Bounds on the addition energy of a ring of 9 sites with bonds to first and second neighbours in the Hubbard model

The nine sites have one orbital each, and the 18 bonds are 1–2–…–9, 1–3, 1–8, 1–9, 2–4, 2–9, 3–5, 4–6, 5–7, 6–8 and 7–9. The Hamiltonian is H = −t Σ hᵢⱼ + U Σ nᵢ↑nᵢ↓, where hᵢⱼ = Σσ (c†ᵢσ cⱼσ + h.c.) hops along a bond. Here t = 1 and U = 6, so energies are in units of t.

E(N) is the lowest energy of this finite lattice model with N electrons and any spin. We bound Δ = E(6) + E(4) − 2E(5).

Bounds are rounded outwards (lower ones down, upper ones up). Differences and percentages come from the printed numbers.

The one-electron levels are −4, −1.8794 (twice), 0.3473 (twice), 1.5321 (twice) and 2 (twice), so five free electrons leave an open shell, with three in the two orbitals at −1.8794.

energy | N = 4 | N = 5 | N = 6 | second difference
free electrons | −11.7588 | −13.6382 | −15.5176 | 0.0000
least interaction energy | 0 | 0 | 0 | 0
best determinant found (upper bounds) | −9.758 | −9.792 | −9.694 | 0.132
Lanczos vector (upper bounds) | −10.477 | −11.185 | −11.760 | 0.133

The Lanczos vectors have spins 1, 1/2 and 0. To prove Δ > 0, lower bounds on E(4) and E(6) must add up to more than 2×(−11.185) = −22.370. For each N we minimize ⟨H⟩ over moments for which ⟨A†B⟩ is a positive semidefinite matrix and ⟨A†(Σnᵢ − N)⟩ = 0, averaging over the 18 permutations of the sites that preserve H, and verify the dual solution in interval arithmetic. For N = 5 every multiplet has a member with total Sᶻ = ½, so that is fixed too. Operators that lead to an impossible sector are set to annihilate the state. Rung 0 draws A and B from 1, cᵢσ, nᵢ, nᵢ↑nᵢ↓, cᵢ↑cᵢ↓ and the spins Sᵢ, and each later rung adds a family, all together with adjoints, spin-rotated images and i ↔ j.

rung | added | most moments | seconds | E(4) ≥ | E(5) ≥ | E(6) ≥ | Δ ≥ | Δ ≤
0 | – | 43 | 0.1 | −11.759 | −13.639 | −15.518 | −4.907 | 5.041
1 | nᵢ↓cᵢ↑ on the 9 sites | 59 | 0.1 | −11.435 | −12.235 | −12.440 | −1.505 | 2.233
2 | Sᶻᵢcⱼ↑ + S⁻ᵢcⱼ↓ on the 18 bonds | 197 | 0.6 | −10.858 | −11.646 | −11.963 | −0.451 | 1.055
3 | Sᶻᵢcₖ↑ + S⁻ᵢcₖ↓ on the 18 pairs i, k two bonds apart | 443 | 2.3 | −10.624 | −11.490 | −11.874 | −0.128 | 0.743
4 | three-site density matrices, ρ ⪰ 0 on the 36 connected triples | 717 | 2.9 | −10.585 | −11.400 | −11.856 | −0.071 | 0.563
5 | S⁺ᵢcⱼ↓ on the 18 bonds | 934 | 13 | −10.584 | −11.343 | −11.855 | −0.069 | 0.449
6 | nᵢcⱼ↑ on the 18 bonds | 1240 | 29 | −10.560 | −11.306 | −11.834 | −0.024 | 0.375
7 | c†c and cc on all 36 pairs (the D, Q and G conditions) | 1421 | 38 | −10.522 | −11.269 | −11.828 | 0.020 | 0.301

Rung 7 is the first to prove Δ > 0. By the last, five electrons are favoured over both 4 and 6 for every chemical potential between −11.185 + 10.522 = −0.663 and −11.828 + 11.185 = −0.643. The last brackets on the three energies are 0.045, 0.084 and 0.068 wide, which makes that on Δ 0.281 wide, or 211% of the trial states' |Δ|.

Rung 7 gives these bounds when it is told less about the sector.

rung 7 with | E(4) ≥ | E(5) ≥ | E(6) ≥ | Δ ≥ | Δ ≤
no condition on Sᶻ | −10.522 | −11.357 | −11.828 | 0.020 | 0.477
only ⟨Σnᵢ⟩ = N | −10.527 | −11.360 | −11.829 | 0.014 | 0.483

These are some of the last rung's uncertified moments, with the symmetry-averaged trial states' in brackets.

moment | N = 4 | N = 5 | N = 6
⟨n₁⟩ | 0.444 (0.444) | 0.556 (0.556) | 0.667 (0.667)
Σ⟨nᵢ↑nᵢ↓⟩ | 0.117 (0.129) | 0.214 (0.232) | 0.342 (0.355)

Around other electron numbers, rung 7 gives:

N | E(N) ≥ | E(N) ≤ | Δ ≥ | trial Δ | Δ ≤
2 | −7.619 | −7.618 | – | – | –
3 | −9.080 | −9.079 | 0.017 | 0.063 | 0.065
4 | −10.522 | −10.477 | 0.605 | 0.690 | 0.780
5 | −11.269 | −11.185 | 0.020 | 0.133 | 0.301
6 | −11.828 | −11.760 | 2.003 | 2.396 | 2.532
7 | −10.248 | −9.939 | −0.407 | 0.197 | 0.815
8 | −8.457 | −7.921 | −0.255 | 0.619 | 1.691
9 | −5.849 | −5.284 | – | – | –